Bottom of the lowest band, from local energies, in a tetragonal lattice with space group P4₁

A particle in the infinite continuum has H = −∇² + V, where

V = 2 C₁ + C₂
C₁ = sin x sin z − sin y cos z
C₂ = sin(x + y) sin z + sin(x − y) cos z

The coordinates are the phases bᵢ·r of the cell's reciprocal basis, so ∇² = ∂x² + ∂y² + 0.25∂z², with energies in units of ħ²b₁²/2m. Reciprocal vectors G = (h, j, l) have integer entries, and |G|² = h² + j² + 0.25l². Bound the least energy E₀, which is measured from V's mean.

Bounds are rounded outwards (lower ones down, upper ones up). Percentages come from the printed numbers.

Term by term V ≥ −(2×2 + 1×2) = −6, and subdividing the cell proves V ≥ v = −3.45. To improve on E₀ ≥ −3.45, write H = (∇ + ∇S)†·(∇ + ∇S) + ε, with S real and periodic. Here ε = V + ∇²S − |∇S|² is the local energy of exp(−S). The first term is nonnegative and annihilates exp(−S), so min ε ≤ E₀ ≤ max ε (Barta).

Build S from C₁ and C₂. Each symmetrized wave C below has −∇²C = tC, so its coefficient in ∇Cᵢ·∇Cⱼ is that in CᵢCⱼ times (tᵢ + tⱼ − t)/2.

wave | t | size at most
C₁ | 1.25 | 2
C₂ | 2.25 | 2
C₃ = cos x + cos y | 1 | 2
C₄ = cos x cos 2z − cos y cos 2z | 2 | 2
C₅ = cos x sin 2z − cos y sin 2z | 2 | 2
C₆ = sin x sin y sin 2z | 3 | 1
C₇ = cos 2x + cos 2y | 4 | 2
C₈ = cos(2x + y) + cos(x − 2y) | 5 | 2
C₉ = cos 2x cos 2z − cos 2y cos 2z | 5 | 2
C₁₀ = cos 2x sin 2z − cos 2y sin 2z | 5 | 2
C₁₁ = cos(2x + y) cos 2z − cos(x − 2y) cos 2z | 6 | 2
C₁₂ = cos(2x − y) sin 2z − cos(x + 2y) sin 2z | 6 | 2
C₁₃ = cos 2x cos 2y | 8 | 1
C₁₄ = sin 2x sin 2y cos 2z | 9 | 1

C₁² = 1/2 − C₆ − (1/4) C₇ + (1/4) C₉, so |∇C₁|² = 5/8 + (1/4) C₆ + (3/16) C₇ − (5/16) C₉
C₁C₂ = (1/4) C₃ + (1/4) C₄ − (1/4) C₅ − (1/4) C₈ + (1/4) C₁₁ − (1/4) C₁₂, so ∇C₁·∇C₂ = (5/16) C₃ + (3/16) C₄ − (3/16) C₅ + (3/16) C₈ − (5/16) C₁₁ + (5/16) C₁₂
C₂² = 1/2 − (1/2) C₁₀ − (1/2) C₁₃ − (1/2) C₁₄, so |∇C₂|² = 9/8 + (1/8) C₁₀ + (7/8) C₁₃ + (9/8) C₁₄

For S = s₁C₁ + s₂C₂, ε has mean −0.625 s₁² − 1.125 s₂², and its terms include C₁ times 2 − 1.25 s₁ and C₂ times 1 − 2.25 s₂.

The coefficients 1.6 and 4/9 would make ∇²S cancel V. Tuned for a term-by-term estimate, S = 0.44 C₂ gives
ε = −0.2178 + 2 C₁ + 0.01 C₂ − 0.0242 C₁₀ − 0.1694 C₁₃ − 0.2178 C₁₄.
The waves add up to at most 4.456 in size, so E₀ ≥ −4.68, which is no better than v.

Tuned for the true minimum, S = 0.72 C₁ + 0.29 C₂ gives
ε = −0.4186125 + 1.1 C₁ + 0.3475 C₂ − 0.1305 C₃ − 0.0783 C₄ + 0.0783 C₅ − 0.1296 C₆ − 0.0972 C₇ − 0.0783 C₈ + 0.162 C₉ − 0.0105125 C₁₀ + 0.1305 C₁₁ − 0.1305 C₁₂ − 0.0735875 C₁₃ − 0.0946125 C₁₄.
Subdivision proves −1.79 ≤ ε ≤ 1.8 everywhere.

Since min ε is concave in S, it can be maximized numerically, and then proved by subdivision. The listed waves join S in order of their terms' sizes in the last ε above. The shortfall is measured from the upper end of −1.296 ≤ E₀ ≤ −1.295, which Ritz's method and a Schur complement give in 461 fully symmetric functions (the ground state is positive, so it has that symmetry).

waves in S | rounded coefficients of C₁, C₂ | E₀ ≥ | relative shortfall | time
C₁ and C₂ | 0.72, 0.28 | −1.79 | 38% | 71 ms
+ C₃, C₉ | 0.71, 0.31 | −1.78 | 37% | 0.2 s
+ C₇, C₁₁, C₁₂ | 0.90, 0.31 | −1.60 | 24% | 1.0 s
+ C₄, C₅, C₆, C₈, C₁₀, C₁₃, C₁₄ | 0.97, 0.34 | −1.46 | 13% | 0.5 s
+ 14 more from the previous row's ε | 1.0, 0.34 | −1.41 | 8.9% | 0.7 s

Second-order perturbation theory gives −2²×(1/2)/1.25 − 1²×(1/2)/2.25 ≈ −1.822, which is provably too low, by about 41% of |E₀|.

Scale V by λ, and compare the first row's bound and relative shortfall with those of the Schur complement on the 9 functions of least t, which lowers λV among the rest to a floor proved afresh for each λ. Barta's bounds use the unrounded coefficients.

λ | E₀ at most | floor of λV | rounded coefficients in S | Barta | Schur
0.25 | −0.10981 | −0.862 | 0.30, 0.10 | −0.229 (109%) | −0.11060 (0.72%)
1 | −1.295 | −3.45 | 0.72, 0.28 | −1.79 (38%) | −1.63 (26%)
4 | −8.82 | −13.8 | 1.6, 0.69 | −9.95 (13%) | −13.34 (51%)
16 | −44.6 | −55.2 | 3.2, 1.5 | −46.9 (5.2%) | −63.1 (41%)

Barta's bound is the higher only at λ = 4 and 16.